The 2pσ level of FO¹⁶⁺ at R = 0.5 bohr

An electron in ℝ³ has H = −½Δ − 9/r_A − 8/r_B in atomic units, with A and B fixed 0.5 apart. In ξ = (r_A+r_B)/0.5 and η = (r_B−r_A)/0.5, 2pσ has axial angular momentum m = 0, no node in ξ and one node in η. We enclose the 2pσ eigenvalue E.

Bounds are rounded outwards (lower ones down, upper ones up). Gaps and percentages come from the printed numbers, unless stated otherwise.

At R = 0 the level is the 2p state of charge 17, at −289/8. 1sσ and 2pσ never cross, so at large R they end at −81/2 (n = 1 on A) and −32 (n = 1 on B), 2pσ with parabolic numbers n₁ = 0, n₂ = 0. The multipole series −32 − 9/R estimates −50.0, without proof.

With E = −8p², 2r_Ar_B(H−E) splits into
X = −∂(ξ²−1)∂ + p²(ξ²−1) − 8.5ξ on ξ > 1 and Y = −∂(1−η²)∂ + p²(1−η²) − 0.5η on |η| < 1.
Let α be X's lowest eigenvalue, and β Y's second. Both grow with p, and they cancel at the p of 2pσ. So any p and λ with α ≥ λ ≥ −β prove E ≥ −8p², and the reverse inequalities prove the reverse.

For a lower bound take p = 2.48 and λ = −4.31, and put ν = 8.5/2p = 425/248 and x = 4.96(ξ−1). Expand in Laguerre functions, f = e^(−x/2) Σ cₖLₖ(x). X is the diagonal 9.92(k+1/2) − ν(ν−1) − 8.5, plus D†D with D = x d/dx + x/2 − 177/248. D†D is a sum of squares that link neighbouring k. Dropping the squares that reach k ≥ 2 can only lower X + 4.31. It leaves a diagonal tail ≥ 19.3 and this form, exact in the proof and rounded here:
−0.4531c₀² + 9.467c₁² + (0.7137c₀ + c₁)².
Gaussian elimination, here and below on the exact form, gives the pivots 0.0563 (c₀), 1.42 (c₁). Each negative one counts an eigenvalue under λ, and with no negative pivot, α ≥ −4.31.

On series Σ (2l+1)uₗPₗ(η) of Legendre polynomials, Y − 4.31 has the form Σ [(2l+1)(l²+l−4.81)uₗ² + 0.5(l+1)(uₗ−uₗ₊₁)² + 6.1504(l+1)(l+2)(uₗ−uₗ₊₂)²/(2l+3)]. Dropping the squares that reach l ≥ 5 leaves a tail ≥ 25.19 and this symmetric 5×5 band matrix:
l | diagonal | to l+1 | to l+2 | pivot
0 | −0.2097 | −0.5 | −4.100 | −0.210
1 | 0.4505 | −1 | −7.380 | 1.64
2 | 23.09 | −1.5 | −10.54 | 56.4
3 | 61.21 | −2 | – | 2.52
4 | 149.3 | – | – | 137
With one negative pivot, β ≥ 4.31 and E ≥ −8(2.48)² ≥ −49.21.

For an upper bound keep every square, but set the coefficients with k ≥ 2 or l ≥ 5 to zero, which can only raise α and β. At p = 2.46, λ = −4.35 and ν = 425/246, X + 4.35 gives
−0.4871c₀² + 9.353c₁² + (0.7276c₀ + c₁)² + (−0.2724c₁)²,
which is about −0.46 at (c₀, c₁) = (11, −1), so α < −4.35. Y − 4.35 gives Σ [(2l+1)(l²+l−4.85)uₗ² + 0.5(l+1)(uₗ−uₗ₊₁)² + 6.0516(l+1)(l+2)(uₗ−uₗ₊₂)²/(2l+3)]:
l | diagonal | to l+1 | to l+2 | pivot
0 | −0.3156 | −0.5 | −4.034 | −0.316
1 | 0.2119 | −1 | −7.262 | 1.00
2 | 22.66 | −1.5 | −10.37 | 45.3
3 | 74.26 | −2 | – | −9.31
4 | 167.7 | – | – | 170
With 2 negative pivots, β < 4.35 and E < −48.41.

Keeping N Laguerre and L Legendre terms, and tuning p, gives these bounds on E. The spreads are the distances between the two bounds on α, and on β, at the true p.
N | L | α spread | β spread | lower | upper | gap/(−E) | time
0 | 0 | – | – | −104 | none | – | 7 ms
2 | 3 | 0.0004 | 1 | −60.6 | −47.0 | 28% | 10 ms
2 | 5 | 0.0004 | 0.04 | −49.06 | −48.67 | 0.80% | 7 ms
2 | 7 | 0.0004 | 0.0001 | −48.6929 | −48.6887 | 0.0086% | 8 ms
3 | 9 | 4×10⁻⁶ | 7×10⁻⁸ | −48.689360 | −48.689323 | 7.6×10⁻⁵% | 8 ms
4 | 9 | 1×10⁻⁷ | 7×10⁻⁸ | −48.6893323 | −48.6893306 | 3.5×10⁻⁶% | 10 ms
The first row, with no squares, solves 2p + 4.25/p − 18.0625/p² = 7. With long cuts but one whole group of squares omitted, the bound is −90.9 without p²(1−η²) (87% too low), −54.7 without 0.5(1−η) (12% too low) and −52.3 without D†D (7.4% too low). The estimate −50.0 was 2.7% too low.

Uncertified, the eigenfunctions of X and Y for 2pσ have ⟨ξ⟩ = 1.232, ⟨ξ²⟩ = 1.571, ⟨η⟩ = −0.486 and ⟨η²⟩ = 0.647. So ⟨1/r_A⟩ = 4(1.232 − 0.486)/(1.571 − 0.647) = 3.23, ⟨1/r_B⟩ = 4(1.232 + 0.486)/(1.571 − 0.647) = 7.44. Their unrounded values give ⟨−½Δ⟩ = 39.9 and, by the virial theorem, dE/dR = 18.

Changing B's charge at R = 0.5, cuts that reach a gap of 0.01% before rounding give:
Z_B | p | N | L | E
0 | 1.1 | 2 | 7 | [−10.126, −10.124]
2 | 1.4 | 2 | 6 | [−16.007, −16.004]
4 | 1.7 | 2 | 6 | [−24.045, −24.041]
6 | 2.1 | 2 | 6 | [−34.865, −34.861]
8 | 2.5 | 2 | 6 | [−48.694, −48.688]